Partition function of an Ising antiferromagnet on a random cubic graph

Spins σ = ±1 on sites a to l have H = −ΣJσσ′ over 18 bonds.
J = −1: ae, ag, al, be, bi, bk, cd, cg, ch, dh, di, ej, fh, fi, fj, gk, jl, kl
Bound ln Z at kT = 2.

Bounds are rounded outwards (lower ones down, upper ones up), and the gaps between them come from the printed numbers.

As a trial state, keep only the tree ae, al, bi, cg, dh, di, fi, fj, gk, jl, kl. Correlations multiply along it, with t = tanh(1/2) = 0.4621, so the other bonds' J⟨σσ⟩ are: ag via lk, t³; be via ifjla, −t⁶; bk via ifjl, t⁵; cd via gkljfi, t⁷; ch via gkljfid, −t⁸; ej via al, t³; fh via id, t³. Gibbs–Bogoliubov adds (3t³ + t⁵ − t⁶ + t⁷ − t⁸)/T to 12 ln 2 + 11 ln cosh(1/2), so ln Z ≥ 9.793. Retuning the tree's correlations gives 9.881, with al moving most, to −0.70.

If a random tree contains each bond with probability ρ, then H is the mean of tree models with couplings J/ρ, and convexity bounds ln Z from above. With the two trees
ae, bk, cg, ch, dh, ej, fh, fi, fj, gk, kl
ag, al, be, bi, cd, di, ej, fh, fj, jl, kl
equally likely, ln Z ≤ 12 ln 2 + 7 ln cosh(1) + 4 ln cosh(1/2) ≤ 11.835. Over all 7,485 spanning trees, ρ is the effective resistance: it runs from about 0.54 on dh to about 0.71 on cg. The unrounded values give 11.659.

Any n sites can hold Σρ ≤ n − 1, and within that limit the best ρ evens out |J|/ρ. The densest part is the whole graph, with Σ|J| = 18 for eleven tree bonds. So ln Z ≤ 12 ln 2 + 11 ln cosh(9/11) ≤ 11.650, whatever the signs.

Splitting Z by the relative signs of some spins merges them into one, which feels the sum of their fields. Each line bounds one branch's ln Z with its own best ρ, after any constant ΣJσσ′/T among the merged spins.
c = d: field −g − 2h − i; −1/2 + 11 ln 2 + ln cosh(1) + 9 ln cosh(5/6) ≤ 10.378
c = −d: field −g + i; 1/2 + 11 ln 2 + 9 ln cosh(7/9) + ln cosh(1/2) ≤ 10.730
c = d = f: field −g − 3h − 2i − j; −1/2 + 10 ln 2 + ln cosh(3/2) + ln cosh(1) + 7 ln cosh(6/7) ≤ 10.0279
c = d = −f: field −g − h + j; −1/2 + 10 ln 2 + 7 ln cosh(11/14) + 2 ln cosh(1/2) ≤ 8.6410
c = −d = f: field −g − h − j; 1/2 + 10 ln 2 + 7 ln cosh(11/14) + 2 ln cosh(1/2) ≤ 9.6410
c = −d = −f: field −g + h + 2i + j; 1/2 + 10 ln 2 + ln cosh(1) + 7 ln cosh(6/7) + ln cosh(1/2) ≤ 10.2925
c = d = f = h: field −g − 2i − j; −2 + 9 ln 2 + ln cosh(1) + 7 ln cosh(6/7) ≤ 6.97923
c = d = f = −h: field −g − 2i − j; 1 + 9 ln 2 + ln cosh(1) + 7 ln cosh(6/7) ≤ 9.97923
c = d = −f = h: field −g + j; −1 + 9 ln 2 + 7 ln cosh(11/14) + ln cosh(1/2) ≤ 7.32772
c = d = −f = −h: field −g + j; 9 ln 2 + 7 ln cosh(11/14) + ln cosh(1/2) ≤ 8.32772
c = −d = f = h: field −g − j; 9 ln 2 + 7 ln cosh(11/14) + ln cosh(1/2) ≤ 8.32772
c = −d = f = −h: field −g − j; 1 + 9 ln 2 + 7 ln cosh(11/14) + ln cosh(1/2) ≤ 9.32772
c = −d = −f = h: field −g + 2i + j; 1 + 9 ln 2 + ln cosh(1) + 7 ln cosh(6/7) ≤ 9.97923
c = −d = −f = −h: field −g + 2i + j; 9 ln 2 + ln cosh(1) + 7 ln cosh(6/7) ≤ 8.97923
The table sums Z over these branches and those of further splits, giving each its own retuned tree for the lower bound. The spins are picked greedily for the upper bound, in an untimed search. Gaps are relative to ln Z − 12 ln 2, which by enumeration is 2.103.
spins merged | ln Z ≥ | ln Z ≤ | gap | time
cd | 9.960 | 11.263 | 62% | 0.1 s
cdf | 10.025 | 11.201 | 56% | 0.2 s
cdfh | 10.026 | 11.201 | 56% | 0.3 s
cdfha | 10.203 | 11.206 | 48% | 0.6 s
cdfhaj | 10.319 | 10.820 | 24% | 0.6 s
cdfhajb | 10.388 | 10.713 | 15% | 1 s
cdfhajbk | 10.421 | 10.422 | 0.048% | 0.3 s

Of one ring of 3 bonds, that one is frustrated; of three rings of 4 bonds, none is frustrated. Enumeration gives the levels −14 (×2), −12 (×10), −10 (×50), −8 (×146), … and ln Z = 10.421. Bethe's choice ρ = 1 gives 10.480, which the bounds already show to be too high. At other temperatures, without branching, ln Z is bounded as follows.
T | tree ≥ | exact | reweighted ≤
8 | 8.40 | 8.46 | 8.55
4 | 8.67 | 8.87 | 9.22
1 | 15.28 | 15.56 | 19.11
1/2 | 28.77 | 28.79 | 36.71